Quantum bond vibrations in an acyclic C₁₃H₁₅⁺ skeleton

In a Su–Schrieffer–Heeger model without Coulomb terms, 12 π electrons in all, each of spin ½, move on 13 carbon atoms, bonded along 1–2–3–4–5–6–7–8–9, 3–13, 4–10–11, 10–12. The one-electron matrix h has −t on each of the 12 bonds, and each t is the coordinate of its own untruncated oscillator, with the potential (t − 1)²/κ and the quantum ω. In units of an unstrained bond's hopping, κ = 0.5 and ω = 0.1. Enclose the ground energy E, counted from the free oscillators' zero-point energy.

Bounds are rounded outwards (lower ones down, upper ones up), and both terms of a bond's energy are rounded so as to lower it. The tables' gaps come from the printed numbers.

At t = 1, det(x + h) = x(x¹² − 12x¹⁰ + 52x⁸ − 101x⁶ + 87x⁴ − 28x² + 2). The occupied Hückel levels are −2.218, −1.715, −1.525, −1.104, −0.705, −0.313, which give −15.160. A Lewis structure that doubles 1–2, 3–13, 4–5, 6–7, 8–9, 10–12, at t = 1.5, gives E ≤ −6·2.5 = −15.

At any geometry the electrons' energy is at least −tr|X| − μ, with X = h − μ, and tr|X| ≤ tr(A + XA⁻¹X)/2 for every matrix A > 0. That is quadratic in the t's, so H lies above a set of softened harmonic oscillators. For μ = 0 and a diagonal A, each atom adds −A/2. A bond gains −ct², with c the mean of 1/A on its two atoms, and its ground energy is −c/(1 − κc) + (ω/2)(√(1 − κc) − 1).
A = 1.9, as in McClelland's bound, gives E ≥ −13·0.95 − 12(0.7143 + 0.0071) = −21.0068. Better, take A = 1.4 on the five atoms with one bond, 1.9 on the five atoms with two bonds and 2.3 on the three atoms with three bonds:
two bonds of type 1–2: c = 165/266, 1 − κc = 367/532, energy −0.8992 − 0.0085
three bonds of type 1–3: c = 185/322, 1 − κc = 459/644, energy −0.8062 − 0.0078
three bonds of type 2–2: c = 10/19, 1 − κc = 14/19, energy −0.7143 − 0.0071
two bonds of type 2–3: c = 210/437, 1 − κc = 332/437, energy −0.6326 − 0.0065
two bonds of type 3–3: c = 10/23, 1 − κc = 18/23, energy −0.5556 − 0.0058
So E ≥ −(5·1.4 + 5·1.9 + 3·2.3)/2 − 2·0.9077 − 3·0.814 − 3·0.7214 − 2·0.6391 − 2·0.5614 = −20.5226.

From above, relaxing the bonds to t = 1 + κp, with p the bond order, moves the levels to −2.82, −2.26, −2.03, −1.51, −1.07, −0.53, at an elastic cost of 2.664. From the unrounded levels, that determinant gives E ≤ −17.781, and mixing in states with one phonon and one electron–hole pair gives E ≤ −17.809 (20 ms). The unrounded levels' HOMO–LUMO gap goes from 0.313 to 0.533. The tables give upper minus lower bound relative to the upper bound's gain over Hückel, here 2.649. The choice A = |X|, with μ at the Fermi level, makes the inequality exact at one geometry. At the relaxed one its diagonal is 1.37, 1.78, 2.07, 1.91, 1.67, 1.72, 1.65, 1.82, 1.30, 2.16, 1.02, 1.02, 1.22. The first two rows are worked above, and the last bound is a separate certificate with a full matrix A.
A | E ≥ | gap
a number | −21.0068 | 121%
by number of bonds | −20.5226 | 102%
|X| with every t ≈ 1.31 | no bound: the oscillators are unstable | undefined
|X| at the relaxed geometry | no bound: the oscillators are unstable | undefined
optimized (30 ms) | −17.959 | 5.7%

The optimized A leaves frequencies of 0.34, 0.59, 0.63, 0.65, 0.71, 0.74, 0.76, 0.82, 0.84, 0.86, 0.87, 0.88 times ω. Against the determinant it loses 0.178, 5.9% of that in the potential's minimum and 94.1% in zero-point energy, while the phonon admixture gains 0.028. Uncertified:
bonds | Hückel p | relaxed t | mean t in the lower bound
1–2 | 0.91 | 1.47 | 1.46
2–3 | 0.41 | 1.18 | 1.18
3–4 | 0.42 | 1.19 | 1.19
3–13 | 0.80 | 1.43 | 1.42
4–5 | 0.71 | 1.39 | 1.37
4–10 | 0.38 | 1.17 | 1.17
5–6 | 0.54 | 1.24 | 1.25
6–7 | 0.75 | 1.40 | 1.39
7–8 | 0.50 | 1.21 | 1.22
8–9 | 0.86 | 1.45 | 1.44
10–11, 10–12 | 0.65 | 1.33 | 1.33

one change | range of relaxed t | E ≥, relaxed A | E ≥, optimized A | E ≤ | gap
ω = 0.03 | as above | unstable | −17.838 | −17.789 | 1.9%
ω = 0.3 | as above | unstable | −18.270 | −17.858 | 15%
ω = 0.5 | as above | unstable | −18.553 | −17.899 | 24%
ω = 1 | as above | unstable | −19.197 | −17.983 | 43%
κ = 0.1 | 1.04 to 1.09 | −15.721 | −15.720 | −15.684 | 6.9%
κ = 0.2 | 1.07 to 1.18 | −16.281 | −16.278 | −16.211 | 6.4%
κ = 0.3 | 1.11 to 1.28 | −16.842 | −16.837 | −16.741 | 6.1%
κ = 1.2 | 1.34 to 2.15 | unstable | −21.951 | −21.633 | 4.9%
κ = 1.5 | 1.39 to 2.44 | unstable | −23.702 | −23.308 | 4.8%